Can H₆⁵⁺ as a piece of the triangular lattice hold together at any size?

Nuclei 1–6, each of charge 1, are fixed in the xy plane at (0,2), (1,1), (2,0), (2,2), (3,1) and (4,2), with x in units of 0.5a and y in units of 0.5a√3. An electron in ℝ³, at distances r₁, …, r₆ from them, has H = −½Δ − 1/r₁ − … − 1/r₆ in atomic units. Does its ground energy E(a), plus the nuclear repulsion, ever fall below hydrogen's −0.5? If the charges are multiplied by t, below which t* does some size fall under the scaled atom's −0.5t²?

Bounds are rounded outwards (lower ones down, upper ones up), with coefficients of −1/a² rounded up and sizes after "up to" rounded down. The gap comes from the printed bounds.

The point group D₃h makes the sites within {1,3,6} and {2,4,5} equivalent. The repulsion is u/a with u = 9/1 + 3/1.73 + 3/2, which with exact distances is between 12.2 and 12.3. So H₆⁵⁺ can be bound only where B = a(−0.5 − E) exceeds u.

Large a. For any vector field F, ‖∇ψ + Fψ‖² ≥ 0 shows that E is above the least value of W = potential + ½div F − ½F². Take F radial, of size Z(1 − r²/(0.5a)²), within 0.5a of each nucleus Z, and zero elsewhere. There the other charges Z′, at distances xa, attract by at most Φ/a + Gr/a², with Φ = Σ Z′/x and G = Σ Z′/(x(x − 0.5)). So W ≥ −Z²/2 − Φ/a − Gr/a² + (Z²r²/2 − 2Zr)/(0.5a)². Minimizing over r leaves −Z²/2 − Φ/a − (2 + 0.25G/Z)²/(0.5a²). Outside, W is harmonic, and it jumps up on leaving a sphere, so it is no lower. With exact distances and Φ and G rounded up, E is above the least of these:
site 1: Φ = 2/1 + 1/1.73 + 2/2 ≈ 3.58 and G = 2/(1×0.5) + 1/(1.73×1.23) + 2/(2×1.5) ≈ 5.14, giving −0.5 − 3.58/a − 21.6/a²;
site 2: Φ = 4/1 + 1/1.73 ≈ 4.58 and G = 4/(1×0.5) + 1/(1.73×1.23) ≈ 8.47, giving −0.5 − 4.58/a − 34/a².

Small a. E rises with a (Lieb–Simon) from the united atom's −18, so B ≤ u up to a = 12.2/17.5 ≥ 0.69. Birman–Schwinger floors carry that on. They keep 3 shells of Sturmians a site, and overstate the attraction by giving all later shells the next one's strength, 1/4:
E(0.69) ≥ −6.59 covers a ≤ 12.2/6.09, so up to 2.
E(2) ≥ −3.22 covers a ≤ 12.2/2.72, so up to 4.4.
E(4.4) ≥ −2.54 covers a ≤ 12.2/2.04, so up to 5.9.
From 5.9 on, the large-a formula gives B ≤ 10.4 ≤ 12.2. So no size of this H₆⁵⁺ is bound. With 1 and 2 shells the steps only get to 2.1 and 3.9. It takes 3 steps with 3 shells (40 ms) and 2 steps with 4 shells (30 ms).

Charges times t, at size a/t, have t² times the energy and t³ times the repulsion, so t* = sup B/u. (Below it the cluster beats one atom and bare nuclei, though it may still break up in other ways.) The floors below use 17 shells, or where starred Neumann bracketing with a sphere around each nucleus. Between rows E rises, and a²E lies above its chord, being a minimum of functions linear in a. That gives a ceiling on B throughout the stretch from the row before. The last column, from Gaussians, is uncertified.
a | E ≥ | B ≤ | B ≤, throughout | B ≈
0.5 | −7.986 | 3.75 | 4.00 | 3.74
1 | −5.099 | 4.60 | 4.60 | 4.60
1.5 | −3.793 | 4.94 | 4.94 | 4.94
2 | −3.041 | 5.09 | 5.09 | 5.08
2.5 | −2.552 | 5.13 | 5.14 | 5.13
3 | −2.207 | 5.13 | 5.14 | 5.12
4 | −1.758 | 5.04 | 5.13 | 5.02
5 | −1.482 | 4.91 | 5.04 | 4.89
6 | −1.302 | 4.82 | 4.91 | 4.77
8 | −1.095 | 4.76 | 4.86 | 4.64
10 | −0.9860 | 4.86 | 4.88 | 4.60
12 | −0.9216 | 5.06 | 5.06 | 4.58
15 | −0.8671 | 5.51 | 5.51 | 4.58
20 | −0.8075* | 6.15 | 6.16 | 4.58
25 | −0.7332* | 5.83 | 6.17 | 4.58
Beyond 25, the large-a formula gives B ≤ 5.94. At a = 2.5 a Sturmian trial function has E ≤ −2.548, so B reaches 5.12. The ceiling 6.17 comes from 20 ≤ a ≤ 25, where B is really about 4.58, so most of the slack there is in the floors. So 5.12/12.3 ≤ t* ≤ 6.17/12.2, or t* is in [0.416, 0.506], a gap of 22% of the lower end.